Building the Kantorovich potential of three dipoles on 6 sites of a triangular lattice

A finite lattice model has three dipoles, at most one per site. Along two unit vectors at 60°, the sites are A (2,0), B (0,1), C (1,1), D (2,1), E (0,2), F (1,2):

     A
  B C D
   E F

The dipolar pair energy 216/r³ is rounded to w = 216, 42, 27 at squared distances r² = 1, 3, 4. The mean occupations are ρ = A 0.6, B 0.15, C 0.4, D 0.95, E 0.25, F 0.65. A plan is a mixture of configurations (lists of occupied sites) with these means, and V is the least mean repulsion of any plan. No quantum state with these occupations has less.

The pair energies are
   B   C   D   E   F
A 42 216 216  27  42
B    216  27 216  42
C        216 216 216
D             42 216
E                216

Given any potential u on the sites, call a configuration's repulsion minus its sum of u its net energy. If c is the lowest of the 20 net energies, averaging gives V ≥ c + Σ u_i ρ_i. Start from the Hartree potential Σ_{j≠i} w_ij ρ_j, rounded: u = A 332, B 219, C 562, D 371, E 315, F 377. The lowest is ABF, with c = 126 − 332 − 219 − 377 = −802, so V ≥ −802 + 1133.1 = 331.1.

If every lowest configuration has at most k dipoles in a set S, but ρ(S) > k, raising u on S by δ gains δ(ρ(S) − k), until a fuller configuration ties. Each step scans many sets for an S with a large gain. It lists the configurations that are lowest, then one that ties with them soonest and its present net energy.
1. S = DF has ρ = 1.6 but gets 1 from ABF. BDF has 2 there, at 285 − 219 − 371 − 377 = −682, so δ = 120. Now u = (332, 219, 562, 491, 315, 497), c = −922, V ≥ 403.1.
2. S = AD has ρ = 1.55 but gets 1 from ABF, BDF. ADE has 2 there, at 285 − 332 − 491 − 315 = −853, so δ = 69. Now u = (401, 219, 562, 560, 315, 497), c = −991, V ≥ 441.05.
3. S = ABCD has ρ = 2.1 but gets 2 from ABF, ADE, BDF. ABD has 3 there, at 285 − 401 − 219 − 560 = −895, so δ = 96. Now u = (497, 315, 658, 656, 315, 497), c = −1183, V ≥ 450.65.
4. S = CDEF has ρ = 2.25 but gets at most 2 from ABD, ABF, ADE, BDF. CDF has 3 there, at 648 − 658 − 656 − 497 = −1163, so δ = 20. Now u = (497, 315, 678, 676, 335, 517), c = −1223, V ≥ 455.65.
5. S = ADF has ρ = 2.2 but gets 2 from ADE, BDF, CDF. ADF has 3 there, at 474 − 497 − 676 − 517 = −1216, so δ = 7. Now u = (504, 315, 678, 683, 335, 524), c = −1237, V ≥ 457.05.
6. S = ABCD has ρ = 2.1 but gets 2 from ADE, ADF, BDF, CDF. ABD has 3 there, at 285 − 504 − 315 − 683 = −1217, so δ = 20. Now u = (524, 335, 698, 703, 335, 524), c = −1277, V ≥ 459.05.
7. S = ABCEF has ρ = 2.05 but gets 2 from ABD, ACD, ADE, ADF, BCD, BDF, CDF. ACF has 3 there, at 474 − 524 − 698 − 524 = −1272, so δ = 5. Now u = (529, 340, 703, 703, 340, 529), c = −1287, V ≥ 459.3.

The lowest configurations can now be mixed into ρ, and such a plan attains the bound:
probability | configuration | repulsion | sum of u
0.25 | ADE | 216 + 27 + 42 = 285 | 1572
0.25 | CDF | 216 + 216 + 216 = 648 | 1935
0.2 | ADF | 216 + 42 + 216 = 474 | 1761
0.15 | BDF | 27 + 42 + 216 = 285 | 1572
0.1 | ACD | 216 + 216 + 216 = 648 | 1935
0.05 | ACF | 216 + 42 + 216 = 474 | 1761
Hence V = 0.25·285 + 0.25·648 + 0.2·474 + 0.15·285 + 0.1·648 + 0.05·474 = 459.3, which is 107.17 below the mean field, Σ_{i<j} w_ij ρ_i ρ_j ≈ 566.47. Relative to that 107.17, the gap was 120% initially, 17% after step 2, 3.4% after step 4 and 0.23% after step 6.

A state with this density exceeds V by its mean net energy above c. The next configurations are ABF (15 above), CDE (15 above), ACE (174 above), AEF (174 above), ABC (189 above) and BCF (189 above), which ties with two others. So any state with this density, quantum or classical, whose repulsion is at most 460.8 has at least 90% of its probability on the eight lowest ones.